Testing eight moments of three qubits

X, Y, Z are Pauli matrices. Does any state have these means?
  (a) ⟨X₃⟩ = 0.2, ⟨Z₂⟩ = −0.4, ⟨Z₃⟩ = 0.2, ⟨Z₁X₃⟩ = 0.2, ⟨Z₁Z₂⟩ = −0.2, ⟨Z₂X₃⟩ = −0.5, ⟨Z₁Z₂X₃⟩ = −0.1, ⟨Z₁Z₂Z₃⟩ = 1
  (b) ⟨X₃⟩ = 0, ⟨Z₂⟩ = −0.8, ⟨Z₃⟩ = −0.9, ⟨Z₁X₃⟩ = −0.1, ⟨Z₁Z₂⟩ = −0.9, ⟨Z₂X₃⟩ = 0.1, ⟨Z₁Z₂X₃⟩ = 0, ⟨Z₁Z₂Z₃⟩ = 0.5
  (c) ⟨X₃⟩ = 0.3, ⟨Z₂⟩ = 0.5, ⟨Z₃⟩ = 0.1, ⟨Z₁X₃⟩ = −0.7, ⟨Z₁Z₂⟩ = −0.2, ⟨Z₂X₃⟩ = 0.8, ⟨Z₁Z₂X₃⟩ = −0.5, ⟨Z₁Z₂Z₃⟩ = 0.6
  (d) ⟨X₃⟩ = 0.9, ⟨Z₂⟩ = 0, ⟨Z₃⟩ = 0.4, ⟨Z₁X₃⟩ = 0.3, ⟨Z₁Z₂⟩ = −0.3, ⟨Z₂X₃⟩ = 0.1, ⟨Z₁Z₂X₃⟩ = −0.3, ⟨Z₁Z₂Z₃⟩ = −0.7

(a) For A = x₁ + x₂·Z₂ + x₃·Z₁X₃ + x₄·Z₂X₃ + x₅·iZ₂Y₃ with real x, every state has ⟨A†A⟩ = xᵀMx ≥ 0. Here Mᵢⱼ is the real part of ⟨Oᵢ†Oⱼ⟩, for the operators O in A:
  M₁₁ = 1; M₁₂ = ⟨Z₂⟩; M₁₃ = ⟨Z₁X₃⟩; M₁₄ = ⟨Z₂X₃⟩; M₁₅ = 0
  M₂₂ = 1; M₂₃ = ⟨Z₁Z₂X₃⟩; M₂₄ = ⟨X₃⟩; M₂₅ = 0
  M₃₃ = 1; M₃₄ = ⟨Z₁Z₂⟩; M₃₅ = −⟨Z₁Z₂Z₃⟩
  M₄₄ = 1; M₄₅ = −⟨Z₃⟩
  M₅₅ = 1
With the given numbers, M = [[1, −0.4, 0.2, −0.5, 0], [−0.4, 1, −0.1, 0.2, 0], [0.2, −0.1, 1, −0.2, −1], [−0.5, 0.2, −0.2, 1, −0.2], [0, 0, −1, −0.2, 1]]. No principal 2 × 2 minor is negative. Completing squares,
  10xᵀMx = (2/5)(−5x₃ − x₄ + 5x₅)² + (1/10)(10x₁ − 4x₂ + 2x₃ − 5x₄)² + (1/210)(42x₂ − x₃)² + (1/710)(−30x₃ + 71x₄)² − (4987/2982)x₃².

The squared forms are independent, so a negative coefficient makes xᵀMx negative for some x, and no state has these means. For example, A = 2Z₁X₃ + Z₂X₃ + 2iZ₂Y₃ demands 9 + 4⟨Z₁Z₂⟩ − 8⟨Z₁Z₂Z₃⟩ − 4⟨Z₃⟩ ≥ 0, but 9 + 4·(−0.2) − 8 − 4·0.2 = −0.6.

(b) With the given numbers, M = [[1, −0.8, −0.1, 0.1, 0], [−0.8, 1, 0, 0, 0], [−0.1, 0, 1, −0.9, −0.5], [0.1, 0, −0.9, 1, 0.9], [0, 0, −0.5, 0.9, 1]]. Completing squares,
  10xᵀMx = (2/5)(−4x₁ + 5x₂)² + (1/10)(−5x₃ + 9x₄ + 10x₅)² + (1/30)(−2x₁ + 15x₃ − 9x₄)² + (1/195)(26x₁ + 3x₄)² − (11/13)x₄².

No state has these means: A = Z₁X₃ + 2Z₂X₃ − iZ₂Y₃ demands 6 + 4⟨Z₁Z₂⟩ + 2⟨Z₁Z₂Z₃⟩ + 4⟨Z₃⟩ ≥ 0, but 6 + 4·(−0.9) + 2·0.5 + 4·(−0.9) = −0.2.

(c) With the given numbers, M = [[1, 0.5, −0.7, 0.8, 0], [0.5, 1, −0.5, 0.3, 0], [−0.7, −0.5, 1, −0.2, −0.6], [0.8, 0.3, −0.2, 1, −0.1], [0, 0, −0.6, −0.1, 1]]. Completing squares,
  10xᵀMx = (1/10)(−6x₃ − x₄ + 10x₅)² + (1/10)(10x₁ + 5x₂ − 7x₃ + 8x₄)² + (3/2)(−x₂ + x₃ + 2x₄)² + (2/3)(3x₂ + x₄)² − (19/6)x₄².

No state has these means: A = 2 + 2Z₁X₃ − Z₂X₃ + iZ₂Y₃ demands 10 + 8⟨Z₁X₃⟩ − 4⟨Z₂X₃⟩ − 4⟨Z₁Z₂⟩ − 4⟨Z₁Z₂Z₃⟩ + 2⟨Z₃⟩ ≥ 0, but 10 + 8·(−0.7) − 4·0.8 − 4·(−0.2) − 4·0.6 + 2·0.1 = −0.2.

(d) With the given numbers, M = [[1, 0, 0.3, 0.1, 0], [0, 1, −0.3, 0.9, 0], [0.3, −0.3, 1, −0.3, 0.7], [0.1, 0.9, −0.3, 1, −0.4], [0, 0, 0.7, −0.4, 1]]. Completing squares,
  10xᵀMx = (1/10)(10x₁ + 3x₃ + x₄)² + (1/10)(10x₂ − 3x₃ + 9x₄)² + (1/45)(−3x₃ + 9x₄ − 20x₅)² + (1/90)(51x₃ + 10x₅)² − (209/10)x₃².

No state has these means: A = 2Z₂ + Z₁X₃ − 2Z₂X₃ − iZ₂Y₃ demands 10 + 4⟨Z₁Z₂X₃⟩ − 8⟨X₃⟩ − 4⟨Z₁Z₂⟩ + 2⟨Z₁Z₂Z₃⟩ − 4⟨Z₃⟩ ≥ 0, but 10 + 4·(−0.3) − 8·0.9 − 4·(−0.3) + 2·(−0.7) − 4·0.4 = −0.2.